Exactly solvable pieces for the SU(4) Heisenberg model on the pendant-spin maple-leaf lattice, J = (3/4, 1, 1, 1/2)

SU(4) spins, each with four colours, sit on the infinite maple-leaf lattice with one extra site hanging from every site. Its 2D cell has twelve sites (A1 to A6, B1 to B6), and A6(0,−1) is A6 shifted by (0,−1) cells. Each cell's 21 bonds form four symmetry classes:
class 1, J₁ = 3/4: A1–A2, A1–A5, A2–A5, A3–A4, A3–A6, A4–A6 (making triangles)
class 2, J₂ = 1: A1–A6(0,−1), A2–A3, A4–A5(−1,0) (making dimers)
class 3, J₃ = 1: A1–A3(0,−1), A1–A4(1,0), A2–A4, A2–A6(0,−1), A3–A5, A5–A6(1,0) (making hexagons)
class 4, J₄ = 1/2: A1–B1, A2–B4, A3–B5, A4–B3, A5–B6, A6–B2 (to the pendant sites, making dimers)
H = Σ J Pᵢⱼ counts each bond once, and Pᵢⱼ swaps two sites' colours. Bound the ground-state energy per site, e.

Decimal bounds are rounded outwards (lower ones down, upper ones up). Gaps and percentages come from the printed numbers.

Let pₖ be the mean of ⟨P⟩ over class k. The classes have 1/2, 1/4, 1/2 and 1/2 bonds per site, so e = (3/8)p₁ + (1/4)p₂ + (1/2)p₃ + (1/4)p₄. An operator inequality on a small piece, averaged over its symmetry copies, constrains p₁, p₂, p₃ and p₄ in any state. Minimizing e under such constraints gives a lower bound. A piece's sites are numbered as listed. The sum C of all swaps within a set equals Σ (column − row) over the boxes of its Young diagram, which has at most four rows, and subsets' diagrams combine by the Littlewood–Richardson rule. Diagrams are given by row lengths, in the order of the C terms.

Single bonds allow −1 ≤ p₁, p₂, p₃, p₄ ≤ 1, so e ≥ −11/8, with the optimum p = (−1, −1, −1, −1).

Stars.
(a) On the four-arm star {A1, B1, A3(0,−1), A4(1,0), A6(0,−1)}, P₁₂+P₁₃+P₁₄+P₁₅ = C(1…5) − C(2…5) has minimum −3, at [2,1³] [2,1,1] (C = −5, −2), and next −2, for example at [2,2,1] [2,2] (C = −2, 0). Its bonds 1–5 (class 2), 1–3, 1–4 (class 3) and 1–2 (class 4) give p₂ + 2p₃ + p₄ ≥ −3, which the last optimum's −4 violates.
(b) On the six-arm star {A1, A2, A5, B1, A3(0,−1), A4(1,0), A6(0,−1)}, P₁₂+P₁₃+P₁₄+P₁₅+P₁₆+P₁₇ = C(1…7) − C(2…7) has minimum −3, at [2³,1] [2³] (C = −6, −3), [3,2,1,1] [3,2,1] (C = −3, 0) and [4,1³] [4,1,1] (C = 0, 3), and next −2. Its bonds 1–2, 1–3 (class 1), 1–7 (class 2), 1–5, 1–6 (class 3) and 1–4 (class 4) give 2p₁ + p₂ + 2p₃ + p₄ ≥ −3, which the last optimum's −6 violates.
By (a) and (b), e = (1/16)(p₂ + 2p₃ + p₄) + (3/16)(2p₁ + p₂ + 2p₃ + p₄) ≥ −3/16 − 9/16 = −3/4, now at p = (0, 0, −1, −1).

Simplices gain nothing, as p = (0, 0, −1, −1) still satisfies both inequalities kept for these pieces: p₁ + p₂ + p₃ ≥ −3, from equal weights on the triangle {A1, A2, A6(0,−1)}; and 3p₁ ≥ −3, from equal weights on the triangle {A1, A2, A5}.

Complete multipartite pieces gain nothing, as p = (0, 0, −1, −1) still satisfies both inequalities kept for these pieces: 2p₁ + p₂ + p₃ ≥ −4, from equal weights on the square {A1, A2, A5, A6(0,−1)} (opposite corners first); and 2p₁ + 2p₃ ≥ −4, from equal weights on the square {A1, A6(1,0), A5, A4(1,0)} (opposite corners first).

Pieces with weighted inner bonds gain nothing, as p = (0, 0, −1, −1) still satisfies all 96 inequalities kept for these pieces, which aren't listed here.

Trial states give upper bounds.
A group of n sites, antisymmetrized in n colours, has P = −1 inside. Between groups of n and m sites with s colours in common, ⟨P⟩ = s/(nm).
Colour {A1, B1, A6(0,−1), B2(0,−1)} with 1,2,3,4, {A2, A3, A4, A5} with 1,2,3,4, {B3} with 1, {B4} with 1, {B5} with 1 and {B6} with 1, and repeat in every cell. Then p₁ = (2 × (−1) + 4 × 1/4)/6 = −1/6, p₂ = (2 × (−1) + 1/4)/3 = −7/12, p₃ = (2 × (−1) + 4 × 1/4)/6 = −1/6 and p₄ = (2 × (−1) + 4 × 1/4)/6 = −1/6, so e ≤ −1/3 < −0.3333.
Random colours have e = 11/32, and the trial state gains 65/96 on that.

Each row keeps the pieces above it, except in the last column. Gaps run from the exact fractions above to the −1/3 of the trial state, relative to that gain.
pieces added | inequalities kept for these pieces (the strongest for each left side) | e ≥ | gap | e ≥ from these and single bonds
single bonds | 8 | −1.3750 | 154% | −1.3750
stars | 28 | −0.7500 | 62% | −0.7500
simplices | 2 | −0.7500 | 62% | −1.3750
complete multipartite pieces | 2 | −0.7500 | 62% | −1.3750
pieces with weighted inner bonds | 96 | −0.7500 | 62% | −1.3750
Of the inequalities kept in all rows together, 122 aren't printed above, as no bound in the table needs them.

So −0.7500 ≤ e ≤ −0.3333. The trial state leaves slack 23/12 in (a) and 19/12 in (b). Multiplied by 1/16 and 3/16, that is 29% and 71% of the gap of 5/12.

Varying J₁ alone needs no new inequality. The bound is then a broken line:
J₁ | optimal p | e ≥
0 to 1 | (0, 0, −1, −1) | −3/4
1 to 2 | (−1, 0, −1/2, 0) | −1/4 − (1/2)J₁